A few dressed operators in place of all of T1 and T2: 5 electrons in 6 orbitals of the radical cation of cyclopentadienone with its C6–H10 bond stretched to 1.90 Å

C₅H₄O⁺, the radical cation of cyclopentadienone (SMILES O=C1C=CC=C1, with its heavy atoms numbered from the left), with its C6–H10 bond stretched from 1.08 to 1.90 Å. Bond lengths in Å: C3–C4, C5–C6 1.35; C4–C5 1.46. We keep 5 electrons in 6 atom-centred combinations of ROHF/6-31G orbitals of the doublet, and freeze the other 36. They are 1 = sp(C6→H10), 2 = s(H10), 3 = p(C3), 4 = p(C4), 5 = p(C5), 6 = p(C6).

H = Σ h_pq E_pq + ½ Σ (pq|rs)(E_pq E_rs − δ_qr E_ps), where E_pq = a_p†a_q + b_p†b_q, and a and b annihilate up and down electrons. Our bounds are for this finite model, defined by these rounded integrals, with h_pq = h_qp, (pq|rs) = (qp|rs) = (rs|pq) and all others zero. Repulsion integrals under 2 were replaced by their mean field. All energies are in millihartree.
h11 = −2039, h22 = −1495, h33 = −1402, h44 = −1481, h55 = −1635, h66 = −1893, h12 = −119, h13 = 6, h14 = 2, h15 = −23, h16 = −5, h23 = 1, h24 = 1, h25 = 2, h26 = 2, h34 = −146, h35 = −4, h36 = −15, h45 = −116, h46 = −5, h56 = −130
(11|11) = 702, (11|22) = 341, (11|33) = 188, (11|44) = 193, (11|55) = 294, (11|66) = 565, (22|22) = 673, (22|33) = 130, (22|44) = 130, (22|55) = 179, (22|66) = 268, (33|33) = 610, (33|44) = 327, (33|55) = 214, (33|66) = 210, (44|44) = 619, (44|55) = 311, (44|66) = 214, (55|55) = 618, (55|66) = 327, (66|66) = 616
(12|12) = 8, (15|15) = 2, (16|16) = 63, (26|26) = 2, (34|34) = 5, (45|45) = 4, (56|56) = 5
(11|12) = −10, (11|15) = −2, (11|36) = −2, (11|45) = −2, (11|56) = −15, (22|12) = −7, (22|16) = −2, (22|56) = −3, (33|12) = −4, (33|16) = 2, (33|26) = 2, (33|34) = −11, (44|12) = −5, (44|16) = 2, (44|34) = −12, (44|35) = 2, (44|45) = −10, (44|46) = 2, (44|56) = −2, (55|12) = −6, (55|16) = 2, (55|34) = −2, (55|45) = −9, (55|46) = 2, (55|56) = −12, (66|12) = −14, (66|23) = −2, (66|56) = −11
(15|16) = −6, (16|26) = 2

Can we bound the energy E of the lowest doublet to within 2 with a few well-chosen sums of cubic operators? The variational 2-RDM (two-electron reduced density matrix) lower bound, or bootstrap, is a semidefinite program. Its unknowns are the one- and two-body moments (expectation values), and it minimizes ⟨H⟩ under conditions that the true state meets. The moments that it finds, the minimizer, need not be those of any state. They can be taken real, and averaged over spin rotations. For an open shell, averaging over rotations makes the program smaller but the bound weaker. We start with the sum rules ⟨N⟩ = 5, ⟨E_pq N⟩ = 5⟨E_pq⟩ and ⟨S²⟩ = ¾, and with ⟨O†O⟩ ≥ 0 for every O that removes two electrons (the P condition), adds two (Q) or moves one (G). The three-index conditions T1 and T2 are large, so we impose them only on a few chosen operators, such as eigenvectors of their matrices at the current minimizer. Each can give a separate inequality, or a row of a small matrix, which covers their combinations too. At each step we try further conditions, shortlist them by their results, and from that list keep the cheapest that meets the target, or else the cheapest that gains at least two thirds as much as the best.

For orbital 1, say, α1 = a1†a1, β1 = b1†b1, α1′ = 1 − α1, n1 = E11, S1 is its spin, and s1 projects on single occupation. A configuration lists the number of electrons in each orbital. The upper bound comes from a trial state, here the lowest doublet eigenvector, at −6404.41. Its main configurations, with their weights rounded down, are 111101 13.3%, 111011 13.2%, 110111 10.3%, 111110 9.9%, 201110 5.5%, 110201 4.8%. Numbers are computed in floating point unless they are called proved. Proved bounds are rounded outwards. Unproved energies and gains can be off by 1 in their last digit, as we round them so that they add up. Working uses the printed numbers, an expectation value given without working uses the unrounded moments, and a 0 may be a small number rounded.

Step 1. P, Q and G give −6419.22, which leaves a gap of 14.81. We show a few of the moments, rounded, in units of 10⁻³. We mostly pick ones that differ a lot from the trial state's, or that a test below depends on.
moment | meaning | trial state | minimizer
s4 | p(C4) singly occupied | 558 | 588
s5 | p(C5) singly occupied | 557 | 606
S1·S6 | spin correlation of sp(C6→H10) and p(C6) | 46 | 65
S4·S5 | spin correlation of p(C4) and p(C5) | −106 | −135
E51 | an electron from sp(C6→H10) to p(C5) | 77 | 83
E61² | a pair from sp(C6→H10) to p(C6) | −21 | −55
E43n4 | an electron from p(C3) to p(C4), times electrons in p(C4) | 265 | 252
Against the trial state, the minimizer changes the terms of H that move no electrons by −25.7. Among the others, it saves most on moving a pair from sp(C6→H10) to p(C6) (−2.2).

Erdahl's T1 condition is ⟨O†O + OO†⟩ ≥ 0 for any sum O of products of three annihilators. The three-body terms cancel. T2 is like T1, but for products of a creator followed by two annihilators.
We count one eigenvector for each spin multiplet, and mark the quartets with a star. T1's lowest eigenvalues are −22, −15, −14, −12, −11, −10, −8.3, −7.4, −6.7, −6.1. T2's lowest eigenvalues are −29, −25, −23, −22, −19, −18, −17, −17, −16, −16. The lowest eigenvector of T2 begins 0.48 a1†a6b1 + 0.26 a2†a6b2 − 0.25 a1†b6a1 + 0.22 b1†b6b1 + 0.22 a2†a6b1. These terms carry 46% of its weight, and on their own give ⟨O†O + OO†⟩ = 34, so the small terms are what makes it negative.

To find the numbered tests, we scan thousands of simple three-index inequalities at the minimizer, and pick a few that it breaks, favouring short ones with a large estimated gain.

(1) This tests the amplitude for moving an electron from p(C3) to p(C4) with the T1 operators u = a3b3a4, v = a3a4b4 and w = a3a5b5, writing (u,v) for ⟨u†v + vu†⟩.
(u,u) = ⟨α3β3α4 + α3′β3′α4′⟩ = ⟨1 − α3 − β3 − α4 + α3β3 + α3α4 + β3α4⟩ = 1000 − 369 − 369 − 393 + 42 + 12 + 175 = 98
(v,v) = ⟨α3α4β4 + α3′α4′β4′⟩ = ⟨1 − α3 − α4 − β4 + α3α4 + α3β4 + α4β4⟩ = 1000 − 369 − 393 − 393 + 12 + 175 + 99 = 131
(w,w) = ⟨α3α5β5 + α3′α5′β5′⟩ = ⟨1 − α3 − α5 − β5 + α3α5 + α3β5 + α5β5⟩ = 1000 − 369 − 393 − 393 + 135 + 150 + 90 = 220
(u,v) = ⟨b4†b3 − b4†b3α3 − b4†b3α4⟩ = 332 − 85 − 126 = 121
(u,w) = ⟨−a5†b5†b3a4⟩ = −13
(v,w) = ⟨a5†b5†b4a4⟩ = 29
For O = 6u − 5v + w, (O,O) = 36(98) + 25(131) + 220 − 60(121) + 12(−13) − 10(29) = −683, which is impossible. The trial state gives 170. Mixing in 683/853 ≈ 80% of the trial state would repair it, so alone it can close at most that much of the gap.

T2′ extends T2 by letting each of its two squares add its own single annihilators, on any of the same orbitals, to O. Three sets in braces give the orbitals for each of O's three factors. Eigenvectors halfway to the trial state are taken at the mean of its moments and the minimizer's.
A condition's cost is its number of Lagrange multipliers: one for an equation or inequality, and r(r + 1)/2 for each spin block with r rows, which makes 2034 for P, Q and G. Its gain is the rise in the bound when we add it and solve again.
condition | cost | gain
lowest T1 eigenvector | 1 | 1.03
lowest T2 eigenvector | 1 | 0.95
(1) alone | 1 | 2.14
8 lowest T1 eigenvectors as separate inequalities | 8 | 3.93
8 lowest T2 eigenvectors as separate inequalities | 8 | 3.31
T1 on {3,4}{3,4}{3,5} | 22 | 2.38
8 lowest T1 eigenvectors as one matrix | 36 | 4.82
8 lowest T1 eigenvectors halfway to the trial state as one matrix | 36 | 5.83
8 lowest T2 eigenvectors as one matrix | 36 | 4.03
8 lowest T2 eigenvectors halfway to the trial state as one matrix | 36 | 4.84
T2′ on the commutators [H, a_p] | 171 | 0.00
We keep the 8 lowest T1 eigenvectors as separate inequalities, and the gap falls to 10.88.

Step 2. The unit is now 10⁻⁴.
moment | meaning | trial state | minimizer
S2·S3 | spin correlation of s(H10) and p(C3) | −120 | −25
S4·S5 | spin correlation of p(C4) and p(C5) | −1058 | −1268
E61² | a pair from sp(C6→H10) to p(C6) | −207 | −317
E21n2 | an electron from sp(C6→H10) to s(H10), times electrons in s(H10) | 2825 | 2722
E61E62 | electrons from sp(C6→H10) to p(C6) and from s(H10) to p(C6) | −191 | −382

T1's lowest eigenvalues are −141, −128, −101, −97, −89, −78, −71, −59, −54, −52. T2's lowest eigenvalues are −234, −224, −191, −176, −172, −163, −155, −145, −136*, −134. The lowest eigenvector of T2 begins 0.26 b6†b2b1 − 0.19 b6†b3b1 + 0.18 b5†b2b1 − 0.16 a3†b1a1 + 0.16 a6†b3a3. These terms carry 19% of its weight, and on their own give ⟨O†O + OO†⟩ = 163.

(2) This tests the amplitude for moving an electron from sp(C6→H10) to s(H10) with the T1 operators u = a1a2b2, v = a1b1a2 and w = a2a6b6.
(u,u) = ⟨α1α2β2 + α1′α2′β2′⟩ = ⟨1 − α1 − α2 − β2 + α1α2 + α1β2 + α2β2⟩ = 23
(v,v) = ⟨α1β1α2 + α1′β1′α2′⟩ = ⟨1 − α1 − β1 − α2 + α1β1 + α1α2 + β1α2⟩ = 34
(w,w) = ⟨α2α6β6 + α2′α6′β6′⟩ = ⟨1 − α2 − α6 − β6 + α2α6 + α2β6 + α6β6⟩ = 2400
(u,v) = ⟨b2†b1 − b2†b1α1 − b2†b1α2⟩ = 37
(u,w) = ⟨−a6†b6†b2a1⟩ = 191
(v,w) = ⟨a6†b6†b1a1⟩ = −159
For O = 7u − 6v − w, (O,O) = 49(23) + 36(34) + 2400 − 84(37) − 14(191) + 12(−159) = −2939, which is impossible. The trial state gives 1702. So alone it can close at most 2939/4641 ≈ 63% of the gap.

To search for good orbitals for a type of condition, we estimate the gains of many choices, solve with up to three of the most promising, and list the best. Other candidates may just take the orbitals of a numbered test. In all we solve with 12 conditions, and list 10.
condition | cost | gain
lowest T2 eigenvector | 1 | 0.69
(2) alone | 1 | 0.13
8 lowest T1 eigenvectors as separate inequalities | 8 | 1.13
8 lowest T2 eigenvectors as separate inequalities | 8 | 1.39
16 lowest T2 eigenvectors as separate inequalities | 16 | 1.55
8 lowest T1 eigenvectors as one matrix | 36 | 1.58
8 lowest T1 eigenvectors halfway to the trial state as one matrix | 36 | 1.87
8 lowest T2 eigenvectors as one matrix | 36 | 2.14
T1 on {3,4}{3,5}{3,4,6} | 101 | 0.76
8 lowest T1 eigenvectors in one matrix with those kept | 136 | 2.31
We keep the 16 lowest T2 eigenvectors as separate inequalities, and the gap falls to 9.33.

Step 3.
moment | meaning | trial state | minimizer
s2 | s(H10) singly occupied | 6847 | 6876
S1·S6 | spin correlation of sp(C6→H10) and p(C6) | 457 | 616
S2·S6 | spin correlation of s(H10) and p(C6) | −540 | −681
E61² | a pair from sp(C6→H10) to p(C6) | −207 | −332
E21n2 | an electron from sp(C6→H10) to s(H10), times electrons in s(H10) | 2825 | 2730

T1's lowest eigenvalues are −110, −97, −88, −77, −73, −57, −44, −38, −33, −29. T2's lowest eigenvalues are −180, −164, −146, −140, −134, −127, −115, −106, −103, −97. The lowest eigenvector of T2 begins 0.28 a1†a6b1 − 0.25 a2†a6b1 + 0.24 a2†a6b2 − 0.21 a1†a6b2 − 0.20 a1†a5b2. These terms carry 28% of its weight, and on their own give ⟨O†O + OO†⟩ = 51.

(3) This tests the amplitude for moving an electron from sp(C6→H10) to s(H10) with the T1 operators u = a1a2b2, v = a1b1a2 and w = a1b1a6.
(u,u) = ⟨α1α2β2 + α1′α2′β2′⟩ = ⟨1 − α1 − α2 − β2 + α1α2 + α1β2 + α2β2⟩ = 24
(v,v) = ⟨α1β1α2 + α1′β1′α2′⟩ = ⟨1 − α1 − β1 − α2 + α1β1 + α1α2 + β1α2⟩ = 41
(w,w) = ⟨α1β1α6 + α1′β1′α6′⟩ = ⟨1 − α1 − β1 − α6 + α1β1 + α1α6 + β1α6⟩ = 1007
(u,v) = ⟨b2†b1 − b2†b1α1 − b2†b1α2⟩ = 38
(u,w) = ⟨−a6†b1†b2a2⟩ = 52
(v,w) = ⟨−a6†a2 + a6†a2α1 + a6†a2β1⟩ = −98
For O = 7u − 6v − w, (O,O) = 49(24) + 36(41) + 1007 − 84(38) − 14(52) + 12(−98) = −1437, which is impossible. The trial state gives 1286. So alone it can close at most 1437/2723 ≈ 53% of the gap.

We solve with 12 conditions, and list 10.
condition | cost | gain
lowest T1 eigenvector | 1 | 0.19
(3) alone | 1 | 0.02
8 lowest T1 eigenvectors as separate inequalities | 8 | 0.63
8 lowest T2 eigenvectors as separate inequalities | 8 | 0.63
8 lowest T1 eigenvectors as one matrix | 36 | 1.05
8 lowest T2 eigenvectors as one matrix | 36 | 0.81
8 lowest T2 eigenvectors halfway to the trial state as one matrix | 36 | 1.30
T1 on {4}{3,5,6}{3,4,5,6} | 84 | 0.55
8 lowest T1 eigenvectors in one matrix with those kept | 136 | 1.66
8 lowest T2 eigenvectors in one matrix with those kept | 256 | 1.70
We keep the 8 lowest T2 eigenvectors halfway to the trial state as one matrix, and the gap falls to 8.03.

Step 4.
moment | meaning | trial state | minimizer
S2·S4 | spin correlation of s(H10) and p(C4) | −1 | 86
S2·S6 | spin correlation of s(H10) and p(C6) | −540 | −673
S4·S5 | spin correlation of p(C4) and p(C5) | −1058 | −1220
E65 | an electron from p(C5) to p(C6) | 6537 | 6552
E61² | a pair from sp(C6→H10) to p(C6) | −207 | −371
Against the trial state, the minimizer changes the terms of H that move no electrons by −12.8. Among the others, it saves most on moving a pair from sp(C6→H10) to p(C6) (−1.0), then an electron from p(C5) to p(C6) (−0.6), then an electron from p(C4) to p(C5) (−0.5).

T1's lowest eigenvalues are −121, −88, −70, −59, −49, −44, −36, −29, −24, −20. T2's lowest eigenvalues are −147, −123, −112, −102, −93, −87, −81, −79, −75, −74. The lowest eigenvector of T2 begins 0.34 a1†a3b1 − 0.23 a1†b3a1 + 0.22 a1†a3b2 + 0.21 a2†a3b1 + 0.20 a2†a3b2. These terms carry 30% of its weight, and on their own give ⟨O†O + OO†⟩ = 329.

condition | cost | gain
lowest T2 eigenvector | 1 | 0.05
8 lowest T1 eigenvectors as separate inequalities | 8 | 0.35
8 lowest T2 eigenvectors as separate inequalities | 8 | 0.35
8 lowest T1 eigenvectors halfway to the trial state as one matrix | 29 | 1.05
8 lowest T1 eigenvectors as one matrix | 36 | 0.72
8 lowest T2 eigenvectors as one matrix | 36 | 0.54
8 lowest T1 eigenvectors in one matrix with those kept | 136 | 1.29
T2 on {1,2,3,4,5,6}†{2}{1,2} | 192 | 0.02
8 lowest T2 eigenvectors in one matrix with those kept | 468 | 1.62
We keep the 8 lowest T1 eigenvectors in one matrix with those kept, and the gap falls to 6.74.

Step 5.
moment | meaning | trial state | minimizer
S2·S3 | spin correlation of s(H10) and p(C3) | −120 | −26
S2·S4 | spin correlation of s(H10) and p(C4) | −1 | 44
S4·S5 | spin correlation of p(C4) and p(C5) | −1058 | −1211
E54 | an electron from p(C4) to p(C5) | 4938 | 4993
E61² | a pair from sp(C6→H10) to p(C6) | −207 | −314

T1's lowest eigenvalues are −67, −48, −47, −40, −33, −28, −25, −23, −21*, −18. T2's lowest eigenvalues are −99, −90, −88, −82, −77, −70, −68, −66, −62, −60. The lowest eigenvector of T2 begins 0.26 a1†b6a6 + 0.21 a1†a6b3 − 0.20 a2†b6a6 − 0.18 a1†b1a1 + 0.18 a6†b5a5. These terms carry 22% of its weight, and on their own give ⟨O†O + OO†⟩ = 479.

We solve with 10 conditions, and list 9.
condition | cost | gain
lowest T2 eigenvector | 1 | 0.32
8 lowest T1 eigenvectors as separate inequalities | 8 | 0.39
8 lowest T2 eigenvectors as separate inequalities | 8 | 0.58
14 lowest T1 eigenvectors as separate inequalities | 14 | 0.40
8 lowest T1 eigenvectors as one matrix | 36 | 0.57
8 lowest T2 eigenvectors as one matrix | 36 | 0.83
T2 on {1,2,3,4,5}†{2}{1,2} | 135 | 0.03
8 lowest T1 eigenvectors in one matrix with those kept | 300 | 1.06
8 lowest T2 eigenvectors in one matrix with those kept | 468 | 1.48
We keep the 8 lowest T1 eigenvectors in one matrix with those kept, and the gap falls to 5.68.

Step 6.
moment | meaning | trial state | minimizer
S1·S3 | spin correlation of sp(C6→H10) and p(C3) | 128 | 23
S2·S3 | spin correlation of s(H10) and p(C3) | −120 | 24
S2·S4 | spin correlation of s(H10) and p(C4) | −1 | 85
E43 | an electron from p(C3) to p(C4) | 6739 | 6786
E54 | an electron from p(C4) to p(C5) | 4938 | 4946

T1's lowest eigenvalues are −38, −27, −25, −22, −18, −17, −14, −8.9, −7.8, −5.9. T2's lowest eigenvalues are −90, −77, −75, −71, −69, −65, −63, −61, −57, −56. The lowest eigenvector of T2 begins 0.32 a1†b2a2 − 0.20 b1†b2b1 + 0.19 a2†b1a1 − 0.18 a1†a2b1 + 0.18 a3†b4a2. These terms carry 24% of its weight, and on their own give ⟨O†O + OO†⟩ = 742.

condition | cost | gain
8 lowest T1 eigenvectors as separate inequalities | 8 | 0.16
8 lowest T2 eigenvectors as separate inequalities | 8 | 0.45
4 lowest T1 eigenvectors halfway to the trial state as one matrix | 10 | 0.29
8 lowest T1 eigenvectors as one matrix | 36 | 0.26
8 lowest T2 eigenvectors as one matrix | 36 | 0.63
8 lowest T2 eigenvectors halfway to the trial state as one matrix | 36 | 1.21
T2 on {1,2,4,5}†{1,2}{1,2} | 146 | 0.01
8 lowest T2 eigenvectors in one matrix with those kept | 468 | 1.07
8 lowest T1 eigenvectors in one matrix with those kept | 528 | 0.54
We keep the 8 lowest T2 eigenvectors halfway to the trial state as one matrix, and the gap falls to 4.47.

We stop here, at our limit of six steps.

These six additions cost 532, and fall short of the target. Leaving out each addition in turn would lose 0.00, 0.00, 1.09, 0.00, 1.32 and 1.21. For comparison, P, Q and G would leave 5.43 with all of T1 at a cost of 2695, or 1.18 with all of T2′ at a cost of 30201.

For the member of the multiplet with Sz = S, which S₊ annihilates, instead of the average over rotations, P, Q and G alone would cost 5772 and leave an energy gap of 6.32.

For the conditions that we kept, the Lagrange multipliers write H as a constant plus terms with nonnegative expectation values (a sum-of-squares certificate, too long to print). Rounding them and the trial state, checking in exact arithmetic and rounding the result outwards proves −6408.88 ≤ E ≤ −6404.40.
Evaluating the certificate in the trial state shows where the remaining gap is, rounded so as to add up: 0.44 in P, 0.01 in Q, 1.64 in G, 0.65 in step 3's addition, 1.29 in step 5's addition and 0.44 in step 6's addition. The other conditions have under 0.01 each.